Bosons with density-assisted hopping on the sawtooth chain at filling 1

Each site of the infinite sawtooth chain (a base chain of A sites, with a tip B joined to both ends of each base bond) holds any number of bosons, n = b†b. An A site (1/2 of all) has 2 tip bonds and 2 base bonds, and a B site has 2 tip bonds.
H = −Σ_tip K_ij − ½ Σ_base K_ij + Σ u_i, with K_ij = b_i†b_j + 0.1b_i†(n_i + n_j)b_j + h.c. and u = 2n(n − 1).
Bound e, the lowest energy per site at mean density ⟨n⟩ = 1.

Bounds and percentage ranges are rounded outwards (lower ends down, upper ends up). Gaps and other percentages come from the printed numbers.

Anderson's bound writes H as a sum of overlapping cluster Hamiltonians h, each at least its lowest level. A chemical potential handles the density: replacing u by v = u + 0.6n shifts e by 0.6. Each h conserves N = Σ n, so small N can be diagonalized (levels at or near the minimum are rounded down, to certified floors). For the tail of large N, h is bounded by a sum of one-site floors, since K_ij ≤ κ_i + κ_j with κ = 0.9n + 0.2n².
A tip bond, from A to B, has h = −K₁₂ + (1/3)v₁ + ½v₂. On |0, 2⟩, |1, 1⟩, |2, 0⟩ it is [2.6, −1.1√2, 0; −1.1√2, 1/2, −1.1√2; 0, −1.1√2, 26/15]. For N = 0…3 the lowest levels are 0, −0.751, −1.0383, −0.725. For whole n the floor is (7/15)n² − (41/30)n ≥ n − 2.9 on A and 0.8n² − 1.6n ≥ n − 2 on B, so h ≥ N − 4.9, which is at least −0.9 from N = 4 on.
A base bond has h = −½K₁₂ + (1/6)(v₁ + v₂). On |1, 1⟩, |2, 0⟩ (symmetrized) it is [0.2, −1.1; −1.1, 13/15]. For N = 0…4 the lowest levels are 0, −0.4, −0.6161, −0.605, −0.368. For whole n the floor is (7/30)n² − (41/60)n ≥ 0.6n − 1.75 on each end, so h ≥ 0.6N − 3.5, which is at least −0.5 from N = 5 on.
So e ≥ −0.6 − 1.0383 + 1/2 × (−0.6161) ≥ −1.947.

For the star of bonds around an A site, let h be 0.88u + 0.24n at the centre, plus the mean of u + 0.37n − 2K over its 2 tip neighbours, plus the mean of 0.12u + 0.13n − 0.5K over its 2 base neighbours. For N = 0…9 the lowest levels are 0, −1.249, −1.989, −2.367, −2.564, −2.6579, −2.6582, −2.567, −2.385, −2.114, and none is below −1.756 from there to N = 15. For whole n the floor is 1.26n² − 3.77n ≥ 0.6n − 3.7 on the centre, 0.8n² − 1.715n ≥ 0.6n − 1.515 on each of 2 tips and 0.07n² − 0.28n ≥ 0.6n − 2.76 on each of 2 tips, so h ≥ 0.6N − 12.25, which is at least −2.65 from N = 16 on. The stars add up to H with u replaced by u + 0.37n, so e ≥ −0.37 + 1/2 × (−2.6582) ≥ −1.700.

Trial states bound e from above. The best Gutzwiller product of one-site states that was found has probabilities P(0), P(1), … ≈ 0.211, 0.518, 0.232, 0.036, 0.003, <0.001, … with |⟨b⟩| = 1.00 on A, and 0.284, 0.548, 0.154, 0.014, <0.001, … with |⟨b⟩| = 0.89 on B. From its unrounded amplitudes, on-site energy 1.112 and hopping −2.641 give e ≤ −1.529. Products of clusters of 2 sites, holding 1/2 of the tip bonds, give −1.550. Matrix-product states of bond dimension 2, 4, 8 and 12 give −1.609, −1.623, −1.625 and −1.625.

In the table, a cluster's bonds first have equal weights within a class, each with its share of its ends. Then each u, n and bond gets its own weight. The chemical potential is optimized for every entry. Sectors up to the listed N (lower for a row's smaller clusters) are certified one by one, on symmetric states, which hold the lowest level by Perron–Frobenius. A double star is a bond and every bond that touches it. A star's rim is the bonds among its tips. 'With all neighbours' adds every adjacent site, and all bonds among them. Gaps from the reweighted bounds to −1.625 are relative to T = 2.62, the size of the hopping energy in the matrix-product state.
clusters | sites | N ≤ | states in the largest sector | e ≥ (equal) | e ≥ (reweighted) | gap | seconds
bonds | 2, 2 | 24 | 25 | −1.946 | −1.939 | 12% | 0.2
triangles | 3 | 8 | 25 | −1.784 | −1.784 | 6.1% | 0.05
stars | 5, 3 | 16 | 1485 | −1.733 | −1.700 | 2.9% | 0.9
stars with their rims | 5, 3 | 13 | 1204 | −1.730 | −1.691 | 2.5% | 0.4
double stars | 5, 7 | 21 | 148148 | −1.681 | −1.662 | 1.4% | 81
triangles with all neighbours | 7 | 21 | 148148 | −1.675 | −1.661 | 1.4% | 65
bonds with all neighbours | 5, 7 | 21 | 148148 | −1.686 | −1.661 | 1.4% | 78

Once averaged over the lattice's symmetries, a state has the same ⟨n⟩, ⟨u⟩ and ⟨K⟩ throughout each class, and reweighting exploits that. The optimum of the equally weighted triangles with all neighbours has these uncertified averages:
part | averages | its best share of the class's u or K
α: 2 A sites of degree 4 | ⟨n⟩ = 1.10, ⟨u⟩ = 1.27 | 0.90
β: 1 B site of degree 2 | ⟨n⟩ = 0.90, ⟨u⟩ = 0.68 | 0.56
γ: 2 B sites of degree 2 | ⟨n⟩ = 0.91, ⟨u⟩ = 0.68 | 0.44
δ: 2 A sites of degree 2 | ⟨n⟩ = 1.08, ⟨u⟩ = 1.13 | 0.10
2 tip bonds α–β | ⟨K⟩ = 2.05 | 0.54
1 base bond α–α | ⟨K⟩ = 2.25 | 0.51
2 tip bonds α–γ | ⟨K⟩ = 2.05 | 0.39
2 base bonds α–δ | ⟨K⟩ = 2.28 | 0.49
2 tip bonds γ–δ | ⟨K⟩ = 2.08 | 0.07
After reweighting, ⟨u⟩ = 1.26 on A sites, ⟨u⟩ = 0.69 on B sites, ⟨K⟩ = 2.06 on tip bonds and ⟨K⟩ = 2.29 on base bonds. Leaving the weights of n, of u or of the bonds unoptimized gives −1.661, −1.674 or −1.673. With all weights free, also making equivalent sites agree on every P(n) up to n = 4 adds nothing visible. At the reweighted optimum (−1.661) the 7-site cluster has N = 7 and 8 with weights 0.91 and 0.09. Thus −1.661 ≤ e ≤ −1.625, and the Gutzwiller bound is too high by 3.6% to 5.1% of T.

With the hopping scaled by s, using reweighted stars with their rims:
s | e ≥ | Gutzwiller e ≤ | its largest |⟨b⟩|
1/4 | −0.106 | −0.0009 | 0.28
1/2 | −0.487 | −0.334 | 0.87
3/4 | −1.052 | −0.892 | 0.96
5/4 | −2.364 | −2.205 | 1.03
As e is concave in s, the true hopping energy at s = 1 is at least (−2.364 + 1.625)/0.25 = −2.956 and at most (−1.625 + 1.052)/0.25 = −2.292.